Limits on short-range order in an alloy on the bcc lattice

The infinite bcc lattice consists of the integer points (x, y, z) with all three coordinates even or all odd, with metric R² = x² + y² + z². A fraction θ of the sites hold solute atoms (n = 1), and the rest host atoms (n = 0). Each symmetry class of pairs has a mean P = ⟨nᵢnⱼ⟩ and a Warren–Cowley parameter α = (P − θ²)/(θ − θ²).

class | R² | example | pairs per site
1 | 3 | (0,0,0) to (1,1,1) | 4
3 | 8 | (0,0,0) to (2,2,0) | 6

Bound α₃ from both sides, over all arrangements with (θ, α₁) = (1/2, −0.8), (1/6, 0.8), (1/3, −0.1), (2/5, −0.35), (1/4, −0.15), (1/2, −0.05), (1/3, 0.6), (1/4, 0.05) or (1/2, 0.25).

An inequality that holds in every state of a small cluster can be averaged over all the cluster's symmetry images. That makes it a linear constraint on the moments (θ, P₁, P₃) in any configuration, periodic or not. Below, a, b, c, … are the values on a cluster's sites, in order, and brackets give the classes of their pairs. Coexisting domains of periodic structures attain any weighted mean of their moments.

For (1/2, −0.8), P = (1 + α)/4.
Trivially P₁ ≥ 0, so α₁ ≥ −1. Let I be solute atoms only where x ≡ 0 mod 2 (2-site cell, B2 order), with moments (1/2, 0, 1/2). Pure I attains it.
On the pair a (0,0,0), b (1,1,1) [in class 1], L₁ = ⟨a(1−b)⟩ = θ − P₁ ≥ 0.
P₁ = θ − L₁ ≤ 1/2, so α₁ ≤ 1. Let II be the pure host, with moments (0, 0, 0). Let III be the pure solute, with moments (1, 1, 1). The mixture (1/2) II + (1/2) III attains it.

Now fix α₁ = −0.8, so that P₁ = 1/20.
On the triangle a (0,0,0), b (2,2,0), c (1,1,1) [ac, bc in class 1; ab in 3], the integer N = a+b+c has ⟨N⟩ = 3θ and ⟨N²⟩ = 3θ + 4P₁ + 2P₃, so (N−1)(N−2) ≥ 0 gives L₂ = 1 − 3θ + 2P₁ + P₃ ≥ 0.
P₃ = 3θ + L₂ − 1 − 2P₁ ≥ 2/5, so α₃ ≥ 3/5. Let IV be solute atoms only where 3x − z ≡ 0, 2 mod 8 (4-site cell, space group Imma), with moments (1/2, 1/8, 1/4). The mixture (3/5) I + (2/5) IV attains it.
On (0,0,0), (2,2,0) [in class 3], L₃ = ⟨b(1−a)⟩ = θ − P₃ ≥ 0.
P₃ = θ − L₃ ≤ 1/2, so α₃ ≤ 1. The mixture (1/20) II + (9/10) I + (1/20) III attains it. These bounds on α₃ span 20% of a lone pair's range, −1 to 1. They rule out α₃ = 0.

For (1/6, 0.8), P = (1 + 5α)/36, so P₁ = 5/36.
On the sites of L₂, (a+b−c)(a+b−c−1) ≥ 0 gives L₄ = θ − 2P₁ + P₃ ≥ 0.
P₃ = 2P₁ + L₄ − θ ≥ 1/9, so α₃ ≥ 3/5. Let V be solute atoms only where x − z ≡ 0, 2 mod 8 (4-site cell, space group Cmme), with moments (1/2, 3/8, 1/4). The mixture (13/18) II + (2/9) V + (1/18) III attains it.
P₃ = θ − L₃ ≤ 1/6, so α₃ ≤ 1. The mixture (29/36) II + (1/18) I + (5/36) III attains it. These bounds on α₃ span 33% of a lone pair's range, −1/5 to 1. They rule out α₃ = 0.

For (1/3, −0.1), P = (1 + 2α)/9, so P₁ = 4/45.
On the regular tetrahedron a (0,0,0), b (2,2,0), c (2,0,2), d (0,2,2) [all pairs in class 3], N = a+b+c+d has ⟨N⟩ = 4θ and ⟨N²⟩ = 4θ + 12P₃, so (N−1)(N−2) ≥ 0 gives L₅ = 1 − 4θ + 6P₃ ≥ 0.
P₃ = (4θ + L₅ − 1)/6 ≥ 1/18, so α₃ ≥ −1/4. Let VI be solute atoms only at (0,0,0), with periods (1,1,1), (−1,3,−1), (−1,−1,3) (4-site cell, space group R-3m), with moments (1/4, 1/16, 0). Let VII be solute atoms only where 2x + z ≡ 0, 1 mod 5 (5-site cell, space group C2/m), with moments (2/5, 1/10, 1/10). Let VIII be solute atoms only where x − z ≡ 0 mod 4 (2-site cell, space group Cmmm), with moments (1/2, 1/4, 1/6). The mixture (64/135) VI + (13/27) VII + (2/45) VIII attains it.
P₃ = θ − L₃ ≤ 1/3, so α₃ ≤ 1. The mixture (19/45) II + (22/45) I + (4/45) III attains it. These bounds on α₃ span 83% of a lone pair's range, −1/2 to 1.

For (2/5, −0.35), P = (4 + 6α)/25, so P₁ = 19/250.
On the centred tetrahedron a (0,0,0), b (2,2,0), c (1,1,1), d (2,0,2), e (0,2,2) [ac, bc, cd, ce in 1; ab, ad, ae, bd, be, de in 3], N = a+b+2c+d+e has ⟨N⟩ = 6θ and ⟨N²⟩ = 8θ + 16P₁ + 12P₃, so (N−2)(N−3) ≥ 0 gives L₆ = 3 − 11θ + 8P₁ + 6P₃ ≥ 0.
P₃ = (11θ + L₆ − 3 − 8P₁)/6 ≥ 33/250, so α₃ ≥ −7/60. Let IX be solute atoms only where z ≡ 0 mod 3 (3-site cell, C11b order), with moments (1/3, 0, 1/9). The mixture (36/125) IX + (13/25) VII + (24/125) IV attains it.
P₃ = θ − L₃ ≤ 2/5, so α₃ ≤ 1. The mixture (69/250) II + (81/125) I + (19/250) III attains it. These bounds on α₃ span 67% of a lone pair's range, −2/3 to 1.

For (1/4, −0.15), P = (1 + 3α)/16, so P₁ = 11/320.
On the sites of L₆, N = a+b+c+d+e has ⟨N⟩ = 5θ and ⟨N²⟩ = 5θ + 8P₁ + 12P₃, so (N−1)(N−2) ≥ 0 gives L₇ = 1 − 5θ + 4P₁ + 6P₃ ≥ 0.
P₃ = (5θ + L₇ − 1 − 4P₁)/6 ≥ 3/160, so α₃ ≥ −7/30. Let X be solute atoms only where 2x + z ≡ 0 mod 5 (5-site cell, space group I4/m), with moments (1/5, 0, 0). The mixture (9/16) X + (1/4) VI + (3/16) VII attains it.
P₃ = θ − L₃ ≤ 1/4, so α₃ ≤ 1. The mixture (171/320) II + (69/160) I + (11/320) III attains it. These bounds on α₃ span 93% of a lone pair's range, −1/3 to 1.

For (1/2, −0.05), P = (1 + α)/4, so P₁ = 19/80.
On the sites of L₆, N = a+b+c+d+e has ⟨N⟩ = 5θ and ⟨N²⟩ = 5θ + 8P₁ + 12P₃, so (N−2)(N−3) ≥ 0 gives L₈ = 3 − 10θ + 4P₁ + 6P₃ ≥ 0.
P₃ = (10θ + L₈ − 3 − 4P₁)/6 ≥ 7/40, so α₃ ≥ −3/10. The mixture (1/10) IV + (9/10) VIII attains it.
P₃ = θ − L₃ ≤ 1/2, so α₃ ≤ 1. The mixture (19/80) II + (21/40) I + (19/80) III attains it. These bounds on α₃ span 65% of a lone pair's range, −1 to 1.

For (1/3, 0.6), P = (1 + 2α)/9, so P₁ = 11/45.
On the sites of L₆, N = a+b−2c+d+e has ⟨N⟩ = 2θ and ⟨N²⟩ = 8θ − 16P₁ + 12P₃, so N(N−1) ≥ 0 gives L₉ = 3θ − 8P₁ + 6P₃ ≥ 0.
P₃ = (8P₁ + L₉ − 3θ)/6 ≥ 43/270, so α₃ ≥ 13/60. Let XI be solute atoms only where x − z ≡ 0 mod 3 (3-site cell, space group Fmmm), with moments (1/3, 1/6, 1/18). The mixture (14/45) II + (1/15) XI + (28/45) V attains it.
P₃ = θ − L₃ ≤ 1/3, so α₃ ≤ 1. The mixture (26/45) II + (8/45) I + (11/45) III attains it. These bounds on α₃ span 52% of a lone pair's range, −1/2 to 1. They rule out α₃ = 0.

For (1/4, 0.05), P = (1 + 3α)/16, so P₁ = 23/320.
On the sites of L₆, N = a+b−c+d+e has ⟨N⟩ = 3θ and ⟨N²⟩ = 5θ − 8P₁ + 12P₃, so N(N−1) ≥ 0 gives L₁₀ = θ − 4P₁ + 6P₃ ≥ 0.
P₃ = (4P₁ + L₁₀ − θ)/6 ≥ 1/160, so α₃ ≥ −3/10. The mixture (3/80) II + (17/20) VI + (9/80) XI attains it.
P₃ = θ − L₃ ≤ 1/4, so α₃ ≤ 1. The mixture (183/320) II + (57/160) I + (23/320) III attains it. These bounds on α₃ span 98% of a lone pair's range, −1/3 to 1.

For (1/2, 0.25), P = (1 + α)/4, so P₁ = 5/16.
On the sites of L₆, N = a+b−c+d+e has ⟨N⟩ = 3θ and ⟨N²⟩ = 5θ − 8P₁ + 12P₃, so (N−1)(N−2) ≥ 0 gives L₁₁ = 1 − 2θ − 4P₁ + 6P₃ ≥ 0.
P₃ = (2θ + 4P₁ + L₁₁ − 1)/6 ≥ 5/24, so α₃ ≥ −1/6. The mixture (1/2) VIII + (1/2) V attains it.
P₃ = θ − L₃ ≤ 1/2, so α₃ ≤ 1. The mixture (5/16) II + (3/8) I + (5/16) III attains it. These bounds on α₃ span 58% of a lone pair's range, −1 to 1.

The searches whose results were kept took 0.03 s, with candidate clusters and inequalities already listed.